CH⁶⁺ at a bond length of 0.2: bounding the mean inverse distance from the nucleus of charge 6 from both sides by a moment bootstrap

An electron moves around two fixed nuclei on the z axis: A, of charge 6, at z = −0.1, and B, of charge 1, at z = 0.1. Its distances are a from A and b from B. E is the ground-state energy. In atomic units, without the constant Coulomb energy between A and B,
  H = −∇²/2 + V, with V = −6/a − 1/b.
Take it as known from a trial state that E ≤ −22.1655. The trial state's other means are not bounds, however. The task is to bound the mean inverse distance from the nucleus of charge 6 in the exact state, without a basis set.

The configurations are |a − b| ≤ 0.2 ≤ a + b. Let c = (a² + b² − 0.04)/(2ab), the cosine of the angle between the directions to A and B. The lowest state is unique and has no nodes, so it is a function of a and b. With Δ = ∇²,
  |∇a|² = 1, |∇b|² = 1, ∇a·∇b = c, Δa = 2/a, Δb = 2/b.
The quantity to bound is the mean of O = 1/a. In the trial state, which comes from a large variational calculation, this mean is about 6.27 (computed).

Let ψ be the lowest state, ⟨X⟩ the mean of X with weight |ψ|², and g = ∇ ln ψ. For any function f, ⟨f(H − E)⟩ = 0, which after integrating by parts reads
  ⟨f|g|²/2 + f(V − E) − Δf/4⟩ = 0.
For any vector field Y, integrating by parts gives
  ⟨Y·g + div Y/2⟩ = 0,
where div(h∇v) = ∇h·∇v + hΔv. Here Y and ∇f must stay bounded near the charges, have no jumps, and grow at most like a power, so that no boundary term is left. The bootstrap keeps a few of these identities, forgets that they come from a wave function, and allows any probability distribution of the configuration and of g that satisfies them. The bound is the most extreme mean of any allowed distribution. An identity that this distribution already satisfies can't improve it alone. One that it violates may not either, if other distributions tie with it. To prove a bound, add the identities with multipliers, so that f and Y become sums. Completing the square in g gives
  ⟨f(V − E) − Δf/4 + div Y/2 − |Y|²/(2f)⟩ ≤ 0, provided that f ≥ 0.
As f ≥ 0, this stays true with E raised to −22.1655. Call the function in these brackets U. Then if O + U ≥ C everywhere, ⟨O⟩ ≥ C, and if O − U ≤ C everywhere, ⟨O⟩ ≤ C. “Proved” means that this was verified rigorously for all configurations by Bernstein subdivision. Proved bounds are rounded outwards. Limits are for ε → 0⁺, and a vanishing probability can still add to a mean that is large there. The distributions are rounded, so they meet even the kept identities only to within about 3% of their terms.

Each round scans a list of 27 simple identities for single additions, taking each f with its matching Y. It also looks for groups, by adding all the identities up to some degree and, if they gain, dropping the least useful in turn. It sets aside additions that gain too little, are numerically doubtful, or would bring more than 6 new identities or 14 in all. Of the rest it keeps the one with the largest estimate of ln(old gap/new gap)/(n + 1), even if another has a better bound. Here n is the number of identities added, and the gap is to the trial state's mean of O. Any other additions shown are picked afterwards, and only if their bounds are worse and don't nearly tie. The tests on the distributions also come afterwards, and play no part in the choice.

First the lower bound. Start with (1), (2) and (3):
  (1) f = 1: ⟨|g|²⟩/2 − 6⟨1/a⟩ − ⟨1/b⟩ − E = 0.
  (2) Y = ∇a: ⟨∇a·g⟩ + ⟨1/a⟩ = 0.
  (3) Y = ∇b: ⟨∇b·g⟩ + ⟨1/b⟩ = 0.
With f = 0.5 and Y = 2∇a + 0.5∇b, ⟨O⟩ ≥ 4.83 is proved.
The allowed distribution with the smallest ⟨O⟩ is about this one (computed), which no wave function has:
  probability 1 at a = 0.5, b = 0.7 (on the axis, on the side of A), with g = −4∇a − ∇b
  probability 3.4ε at a = 0.2 + ε, b = ε (at B), with g = −4∇a − ∇b
  probability 2.8ε at a = ε, b = 0.2 + ε (at A), with g = −4∇a − ∇b

Round 1. Some of the candidate identities, tested on this distribution with E = −22.1655:
  (4) f = a²: ⟨a²|g|²⟩/2 − 3/2 − ⟨a²/b⟩ − 6⟨a⟩ − E⟨a²⟩ = 0.
    Here the left side is 3.13 − 1.50 − 0.49 − 3.00 + 5.54 ≈ 3.68.
  (5) Y = a²∇a: ⟨a²∇a·g⟩ + 2⟨a⟩ = 0.
    Here the left side is −1.25 + 1.00 ≈ −0.25.
  (6) Y = a²∇b: ⟨a²∇b·g⟩ + ⟨a²/b⟩ + ⟨ac⟩ = 0.
    Here the left side is −1.25 + 0.49 + 0.50 ≈ −0.26.
  (7) f = a: ⟨a|g|²⟩/2 − ⟨1/a⟩/2 − 6 − ⟨a/b⟩ − E⟨a⟩ = 0.
    Here the left side is 6.3 − 2.4 − 6.0 − 1.4 + 11.1 ≈ 7.6.
  (8) Y = a∇a: ⟨a∇a·g⟩ + 3/2 = 0.
    Here the left side is −2.50 + 1.50 ≈ −1.00.
  (9) Y = a∇b: ⟨a∇b·g⟩ + ⟨a/b⟩ + ⟨c⟩/2 = 0.
    Here the left side is −2.50 + 1.39 + 0.50 ≈ −0.61.
  (10) f = b: ⟨b|g|²⟩/2 − ⟨1/b⟩/2 − 1 − 6⟨b/a⟩ − E⟨b⟩ = 0.
    Here the left side is 8.8 − 2.4 − 1.0 − 11.8 + 15.5 ≈ 9.1.
  (11) Y = b∇a: ⟨b∇a·g⟩ + ⟨b/a⟩ + ⟨c⟩/2 = 0.
    Here the left side is −3.50 + 1.96 + 0.50 ≈ −1.04.
  (12) Y = b∇b: ⟨b∇b·g⟩ + 3/2 = 0.
    Here the left side is −3.50 + 1.50 ≈ −2.00.
  (13) f = b²: ⟨b²|g|²⟩/2 − 3/2 − 6⟨b²/a⟩ − ⟨b⟩ − E⟨b²⟩ = 0.
    Here the left side is 6.1 − 1.5 − 6.6 − 0.7 + 10.9 ≈ 8.2.
  (14) Y = b²∇a: ⟨b²∇a·g⟩ + ⟨b²/a⟩ + ⟨bc⟩ = 0.
    Here the left side is −2.45 + 1.09 + 0.70 ≈ −0.66.
  (15) Y = b²∇b: ⟨b²∇b·g⟩ + 2⟨b⟩ = 0.
    Here the left side is −2.45 + 1.40 ≈ −1.05.
Adding identities to those kept so far would give (computed):
  (4), (5) and (6): no gain (meaning under about 1% of what is left to gain)
  (7), (8) and (9): ⟨O⟩ ≥ 5.89
  (10), (11) and (12): ⟨O⟩ ≥ 5.43
  (13), (14) and (15): no gain
Keep (7), (8) and (9). Leaving one of them out would give, for example (computed):
  (7) and (8) alone: ⟨O⟩ ≥ 5.16
  (7) and (9) alone: ⟨O⟩ ≥ 5.07
With f = 0.006 + 1.61a and Y = (9a − 0.09)∇a + (0.01 + 1.6a)∇b, ⟨O⟩ ≥ 5.88 is proved.
The allowed distribution with the smallest ⟨O⟩ is about this one (computed), which no wave function has:
  probability 0.61 at a = 0.267, b = 0.467 (on the axis, on the side of A), with g = −5.31∇a − ∇b
  probability 0.23 at a = 0.3, b = 0.1 (on the axis, on the side of B), with g = −5.34∇a − ∇b
  probability 0.16 at a = 0.0575, b = 0.1425 (between A and B, on the side of A), with g = −4.34∇a − ∇b

Round 2. Some of the candidate identities, tested on this distribution with E = −22.1655:
  (10) as above.
    Here the left side is 6.26 − 2.36 − 1.00 − 9.24 + 7.33 ≈ 0.99.
  (11) as above.
    Here the left side is −2.02 + 1.54 + 0.34 ≈ −0.14.
  (12) as above.
    Here the left side is −1.87 + 1.50 ≈ −0.37.
  (16) f = ab²: ⟨ab²|g|²⟩/2 − 3⟨a⟩/2 − ⟨b²/a⟩/2 − ⟨ab⟩ − 6⟨b²⟩ − ⟨bc⟩ − E⟨ab²⟩ = 0.
    Here the left side is 0.722 − 0.362 − 0.281 − 0.084 − 0.831 − 0.285 + 0.807 ≈ −0.314.
  (17) Y = ab²∇a: ⟨ab²∇a·g⟩ + 3⟨b²⟩/2 + ⟨abc⟩ = 0.
    Here the left side is −0.229 + 0.208 + 0.082 ≈ 0.061.
  (18) Y = ab²∇b: ⟨ab²∇b·g⟩ + 2⟨ab⟩ + ⟨b²c⟩/2 = 0.
    Here the left side is −0.228 + 0.169 + 0.066 ≈ 0.007.
  (13) as above.
    Here the left side is 2.71 − 1.50 − 3.37 − 0.33 + 3.07 ≈ 0.58.
  (14) as above.
    Here the left side is −0.865 + 0.562 + 0.285 ≈ −0.018.
  (15) as above.
    Here the left side is −0.843 + 0.661 ≈ −0.182.
Adding identities to those kept so far would give (computed):
  (10), (11) and (12): ⟨O⟩ ≥ 5.983
  (16), (17) and (18): ⟨O⟩ ≥ 6.012
  (13), (14) and (15): ⟨O⟩ ≥ 6.007
Keep (16), (17) and (18). Leaving one of them out would give, for example (computed):
  (16) and (17) alone: ⟨O⟩ ≥ 5.897
  (16) and (18) alone: no gain
With f = 0.0755 + 1.7a + 0.006ab² and Y = (0.4 + 9a + 5ab²)∇a + (0.04 + 2a − 5ab²)∇b, ⟨O⟩ ≥ 6 is proved.

Round 3. Some of the candidate identities:
  (19) f = ab: ⟨ab|g|²⟩/2 − ⟨a/b⟩/2 − ⟨b/a⟩/2 − ⟨a⟩ − 6⟨b⟩ − ⟨c⟩/2 − E⟨ab⟩ = 0.
  (20) Y = ab∇a: ⟨ab∇a·g⟩ + 3⟨b⟩/2 + ⟨ac⟩/2 = 0.
  (21) Y = ab∇b: ⟨ab∇b·g⟩ + 3⟨a⟩/2 + ⟨bc⟩/2 = 0.
Adding identities to those kept so far would give (computed):
  (12): ⟨O⟩ ≥ 6.065
  (11): ⟨O⟩ ≥ 6.073
  (5): ⟨O⟩ ≥ 6.022
  (19), (20) and (21): ⟨O⟩ ≥ 6.184
  (10), (11) and (12): ⟨O⟩ ≥ 6.078
Keep (19), (20) and (21). Leaving one of them out would give, for example (computed):
  (19) and (20) alone: ⟨O⟩ ≥ 6.095
With f = 0.115 + 2.257a − 2ab + 2.06ab² and Y = (0.68 + 11a − 0.5ab + 3ab²)∇a + (0.239 + 1.16a − 7ab + 8ab²)∇b, ⟨O⟩ ≥ 6.179 is proved.
The allowed distribution with the smallest ⟨O⟩ is about this one (computed), which no wave function has:
  probability 0.304 at a = 0.159, b = 0.203 (on the side of A), with g = −5.75∇a − 0.59∇b
  probability 0.23 at a = 0.11, b = 0.31 (on the axis, on the side of A), with g = −6.01∇a − 0.67∇b
  probability 0.17 at a = 0.5, b = 0.49 (on the side of B), with g = −6.41∇a − 0.064∇b
  probability 0.14 at a = 0.333, b = 0.133 (on the axis, on the side of B), with g = −5.49∇a − 0.46∇b
  probability 0.086 at a = 0.07, b = 0.13 (between A and B, on the side of A), with g = −5.63∇a − ∇b
  probability 0.07 at a = 0.38, b = 0.58 (on the axis, on the side of A), with g = −6.46∇a − 0.2∇b

Round 4. Some of the candidate identities, tested on this distribution with E = −22.1655:
  (10) as above.
    Here the left side is 5.80 − 2.21 − 1.00 − 9.15 + 6.36 ≈ −0.20.
  (11) as above.
    Here the left side is −1.82 + 1.53 + 0.32 ≈ 0.03.
  (12) as above.
    Here the left side is −1.48 + 1.50 ≈ 0.02.
  (22) Y = a³∇a: ⟨a³∇a·g⟩ + 5⟨a²⟩/2 = 0.
    Here the left side is −0.203 + 0.198 ≈ −0.005.
  (23) Y = a³∇b: ⟨a³∇b·g⟩ + ⟨a³/b⟩ + 3⟨a²c⟩/2 = 0.
    Here the left side is −0.188 + 0.096 + 0.105 ≈ 0.013.
Adding identities to those kept so far would give (computed):
  (10), (11) and (12): ⟨O⟩ ≥ 6.196
  (22): no gain
  (23): ⟨O⟩ ≥ 6.186
  (22) and (23): ⟨O⟩ ≥ 6.240
Keep (22) and (23). With f = 0.1819 + 1.8673a + 0.075ab² and Y = (1.036 + 10.1a + 5ab − 5.7a³ − 3ab²)∇a + (0.1184 + 2.01a − 4ab + 6.4a³ + 2ab²)∇b, ⟨O⟩ ≥ 6.238 is proved.

Now the upper bound. Start with (1), (2) and (3).
With f = 0.5 and Y = 4∇a + 0.5∇b, ⟨O⟩ ≤ 9.2 is proved.
The allowed distribution with the largest ⟨O⟩ is about this one (computed), which no wave function has:
  probability 1 at a = 0.5, b = 0.7 (on the axis, on the side of A), with g = −8∇a − ∇b
  probability 7.7ε at a = 0.2 + ε, b = ε (at B), with g = −8∇a − ∇b
  probability 7.2ε at a = ε, b = 0.2 + ε (at A), with g = −8∇a − ∇b

Round 1. Some of the candidate identities, tested on this distribution with E = −22.1655:
  (10) as above.
    Here the left side is 28.4 − 4.6 − 1.0 − 17.0 + 15.5 ≈ 21.3.
  (11) as above.
    Here the left side is −6.30 + 2.84 + 0.50 ≈ −2.96.
  (8) as above.
    Here the left side is −4.50 + 1.50 ≈ −3.00.
  (7) as above.
    Here the left side is 20.3 − 4.6 − 6.0 − 2.3 + 11.1 ≈ 18.5.
  (19) as above.
    Here the left side is 14.2 − 1.1 − 1.4 − 0.5 − 4.2 − 0.5 + 7.8 ≈ 14.3.
  (20) as above.
    Here the left side is −3.15 + 1.05 + 0.25 ≈ −1.85.
  (21) as above.
    Here the left side is −3.15 + 0.75 + 0.35 ≈ −2.05.
  (9) as above.
    Here the left side is −4.50 + 2.25 + 0.50 ≈ −1.75.
Adding identities to those kept so far would give (computed):
  (19), (20) and (21): no gain
  (7), (8) and (9): ⟨O⟩ ≤ 8.09
  (7), (8), (10) and (11): ⟨O⟩ ≤ 7.07
Keep (7), (8), (10) and (11). Leaving one of them out would give, for example (computed):
  (8), (10) and (11) alone: ⟨O⟩ ≤ 8.32
  (7), (10) and (11) alone: ⟨O⟩ ≤ 8.73
With f = 0.616 − 1.46a + 1.46b and Y = (3.8 − 10a + 10b)∇a + 1.1∇b, ⟨O⟩ ≤ 7.1 is proved.

Round 2. Adding identities to those kept so far would give (computed):
  (12): ⟨O⟩ ≤ 6.93
  (19), (20) and (21): ⟨O⟩ ≤ 6.65
  (13), (14) and (15): ⟨O⟩ ≤ 6.57
Keep (13), (14) and (15). Leaving one of them out would give, for example (computed):
  (13) and (14) alone: ⟨O⟩ ≤ 6.58
  (13) and (15) alone: ⟨O⟩ ≤ 6.68
With f = 1.567 − 2.44a − 0.2b + 2.3b² and Y = (8.53 − 16a + 3b + 10b²)∇a + (0.98 + 2b²)∇b, ⟨O⟩ ≤ 6.59 is proved.
The allowed distribution with the largest ⟨O⟩ is about this one (computed), which no wave function has:
  probability 0.57 at a = 0.116, b = 0.218 (on the side of A), with g = −5.78∇a − 0.8∇b
  probability 0.32 at a = 0.216, b = 0.376 (on the side of A), with g = −5.9∇a − 0.98∇b
  probability 0.11 at a = 0.7, b = 0.5 (on the axis, on the side of B), with g = −3.98∇a − 4.43∇b
  probability 1.1ε at a = 0.2 + ε, b = ε (at B), with g = −4.94∇a − 0.91∇b

Round 3. Some of the candidate identities, tested on this distribution with E = −22.1655:
  (19) as above.
    Here the left side is 2.24 − 0.43 − 0.85 − 0.21 − 1.80 − 0.32 + 1.75 ≈ 0.38.
  (20) as above.
    Here the left side is −0.588 + 0.449 + 0.084 ≈ −0.055.
  (21) as above.
    Here the left side is −0.535 + 0.318 + 0.108 ≈ −0.109.
  (12) as above.
    Here the left side is −1.62 + 1.50 ≈ −0.12.
  (6) as above.
    Here the left side is −0.573 + 0.227 + 0.167 ≈ −0.179.
  (9) as above.
    Here the left side is −1.30 + 0.86 + 0.32 ≈ −0.12.
Adding identities to those kept so far would give (computed):
  (19), (20) and (21): ⟨O⟩ ≤ 6.436
  (12): ⟨O⟩ ≤ 6.424
  (6): ⟨O⟩ ≤ 6.475
  (9): ⟨O⟩ ≤ 6.524
Keep (12). With f = 1.685 − 2.144a + 0.19b + 0.8b² and Y = (9.248 − 14a + 6.1b − 0.1b²)∇a + (1.39 − 2.3b + 3b²)∇b, ⟨O⟩ ≤ 6.429 is proved.
The allowed distribution with the largest ⟨O⟩ is about this one (computed), which no wave function has:
  probability 0.596 at a = 0.116, b = 0.212 (on the side of A), with g = −5.89∇a − 0.69∇b
  probability 0.23 at a = 0.254, b = 0.454 (on the axis, on the side of A), with g = −6.07∇a − 0.69∇b
  probability 0.13 at a = 0.65, b = 0.45 (on the axis, on the side of B), with g = −5.33∇a − 1.79∇b
  probability 0.044 at a = 0.25, b = 0.05 (on the axis, on the side of B), with g = −5.22∇a − 1.1∇b

Round 4. Some of the candidate identities, tested on this distribution with E = −22.1655:
  (24) f = b³: ⟨b³|g|²⟩/2 − 3⟨b⟩ − 6⟨b³/a⟩ − ⟨b²⟩ − E⟨b³⟩ = 0.
    Here the left side is 0.901 − 0.874 − 0.912 − 0.101 + 0.866 ≈ −0.120.
  (25) Y = b³∇a: ⟨b³∇a·g⟩ + ⟨b³/a⟩ + 3⟨b²c⟩/2 = 0.
    Here the left side is −0.265 + 0.152 + 0.126 ≈ 0.013.
  (26) Y = b³∇b: ⟨b³∇b·g⟩ + 5⟨b²⟩/2 = 0.
    Here the left side is −0.246 + 0.252 ≈ 0.006.
  (5) as above.
    Here the left side is −0.558 + 0.446 ≈ −0.112.
  (6) as above.
    Here the left side is −0.532 + 0.248 + 0.180 ≈ −0.104.
  (9) as above.
    Here the left side is −1.27 + 0.86 + 0.31 ≈ −0.10.
  (21) as above.
    Here the left side is −0.496 + 0.335 + 0.106 ≈ −0.055.
Adding identities to those kept so far would give (computed):
  (24), (25) and (26): ⟨O⟩ ≤ 6.365
  (5): ⟨O⟩ ≤ 6.406
  (6): ⟨O⟩ ≤ 6.405
  (9): ⟨O⟩ ≤ 6.412
  (21): ⟨O⟩ ≤ 6.405
Keep (24), (25) and (26). Leaving one of them out would give, for example (computed):
  (24) and (25) alone: ⟨O⟩ ≤ 6.368
  (24) and (26) alone: no gain
With f = 1.5456 − 1.996a + 0.89b − 2.27b² + 2.56b³ and Y = (8.44 − 13a + 11.1b − 22.4b² + 20b³)∇a + (1.675 − 5.6b + 8.6b² − 3b³)∇b, ⟨O⟩ ≤ 6.369 is proved.

Together, 6.238 ≤ ⟨O⟩ ≤ 6.369.